Ground-state phase diagram of the Ising model on the edge-centred cubic lattice

The infinite edge-centred cubic lattice consists of the integer points (x, y, z) with no odd coordinate (type A) or one (type B), with metric R² = x² + y² + z². Each site has a spin σ = ±1, and H = Σ J σᵢσⱼ − Σ h σᵢ, counting each pair once, with couplings labelled by symmetry class.

class | R² | example | pairs per site
1 | 1 | (0,0,0) to (1,0,0), A–B | 3/2
2 | 2 | (1,0,0) to (0,1,0), B–B | 3

Bound the ground-state energy per site, E₀, for all real J₁, J₂, h_A and h_B.

With spatial averages M = ⟨σ⟩ and C = ⟨σᵢσⱼ⟩, the energy per site is E = −(1/4)h_A M_A − (3/4)h_B M_B + (3/2)J₁C₁ + 3J₂C₂. An inequality that holds in every state of a small cluster can be averaged over all the cluster's symmetry images. That makes it a linear constraint on these moments in any configuration, periodic or not. Below, a, b, c, … are the values on a cluster's sites, in order, and brackets give the classes of their pairs. A star marks the image under reversal of all spins.

On the pair a (0,0,0), b (1,0,0) [types AB; in class 1], L₁ = ⟨(1−a)(1−b)⟩ = 1 − M_A − M_B + C₁ ≥ 0.
On the sites of L₁, L₂ = ⟨(1−a)(1+b)⟩ = 1 − M_A + M_B − C₁ ≥ 0.
On (1,0,0), (0,1,0) [types BB; in class 2], L₃ = ⟨(1−a)(1−b)⟩ = 1 − 2M_B + C₂ ≥ 0.
On the right triangle a (0,0,0), b (1,0,0), c (0,1,0) [types ABB; ab, ac in class 1; bc in 2], ⟨(b+c−a)²⟩ = 3 − 4C₁ + 2C₂ ≥ 1, as the sum is odd, so L₄ = 1 − 2C₁ + C₂ ≥ 0.
On (1,0,0), (0,1,0), (0,0,1) [types BBB; all pairs in class 2], (a+b+c)² ≥ 1 gives L₅ = 1 + 3C₂ ≥ 0.
On the sites of L₄, (a+b+c)² ≥ 1 gives L₆ = 1 + 2C₁ + C₂ ≥ 0.
On the tetrahedron a (0,0,0), b (1,0,0), c (0,1,0), d (0,0,1) [types ABBB; ab, ac, ad in 1; bc, bd, cd in 2], ⟨(a+b+c+d−1)²⟩ = 5 − 2M_A − 6M_B + 6C₁ + 6C₂ ≥ 1, so L₇ = 2 − M_A − 3M_B + 3C₁ + 3C₂ ≥ 0.
On the sites of L₇, ⟨(b+c+d−a+1)²⟩ = 5 − 2M_A + 6M_B − 6C₁ + 6C₂ ≥ 1, so L₈ = 2 − M_A + 3M_B − 3C₁ + 3C₂ ≥ 0.

These and their starred images, with the obvious 1 − C₂ ≥ 0, enclose a polytope with 8 vertices, listed here up to reversal. As E is linear, its least value at a vertex bounds E₀ from below.

vertex | k with Lₖ = 0 | M_A | M_B | C₁ | C₂ | E
I | 1, 2, 2*, 3, 4, 8* | 1 | 1 | 1 | 1 | (6J₁ + 12J₂ − h_A − 3h_B)/4
II | 1, 2, 3, 4, 5, 7, 8, 8* | 1 | 1/3 | 1/3 | −1/3 | (2J₁ − 4J₂ − h_A − h_B)/4
III | 1, 2, 3*, 5, 6, 7, 7*, 8 | 1 | −1/3 | −1/3 | −1/3 | (h_B − 2J₁ − 4J₂ − h_A)/4
IV | 1, 1*, 2*, 3, 6, 7 | −1 | 1 | −1 | 1 | (12J₂ + h_A − 6J₁ − 3h_B)/4

Periodic structures realize these:
I: σ = +1 everywhere.
II: σ = −1 only where z ≡ 1 mod 2 (4-site cell).
III: σ = −1 only where x + z ≡ 1 mod 2 (4-site cell).
IV: σ = −1 on type A and σ = +1 on type B.

As all 8 are realized, the bound is always exact. A realized vertex is a ground state wherever no adjacent vertex (in brackets) is lower, for example:
II: 2J₁ + 8J₂ ≥ h_B (I), 2J₁ + 8J₂ + h_A + 2h_B ≥ 0 (I*), h_A + h_B ≥ 0 (II*), h_B ≥ 2J₁ (III), h_A ≥ 2J₁ (III*), 8J₂ + h_A ≥ 4J₁ + h_B (IV).
III: 4J₁ + 8J₂ + h_A + h_B ≥ 0 (I*), 2J₁ ≥ h_B (II), 2J₁ + h_A ≥ 0 (II*), h_A ≥ h_B (III*), 8J₂ + h_A ≥ 2J₁ + 2h_B (IV), 8J₂ + h_B ≥ 2J₁ (IV*).
IV: 6J₁ ≥ h_A (I), 2J₁ + h_B ≥ 0 (I*), 4J₁ + h_B ≥ 8J₂ + h_A (II), 2J₁ + 2h_B ≥ 8J₂ + h_A (III), 2J₁ + h_B ≥ 8J₂ (III*), 3h_B ≥ h_A (IV*).

The last table starts from the box in which each moment has its own range, and admits the Lₖ by cluster size. It counts the region's vertices and those that a structure realizes. The searches whose results were kept took 0.01 s, with candidate clusters and inequalities already listed.

inequalities | vertices | realized | relative volume
none | 16 | 4 | 6.75
up to 2 sites | 8 | 4 | 1.41
up to 3 sites | 12 | 8 | 1.06
up to 4 sites | 8 | 8 | 1.00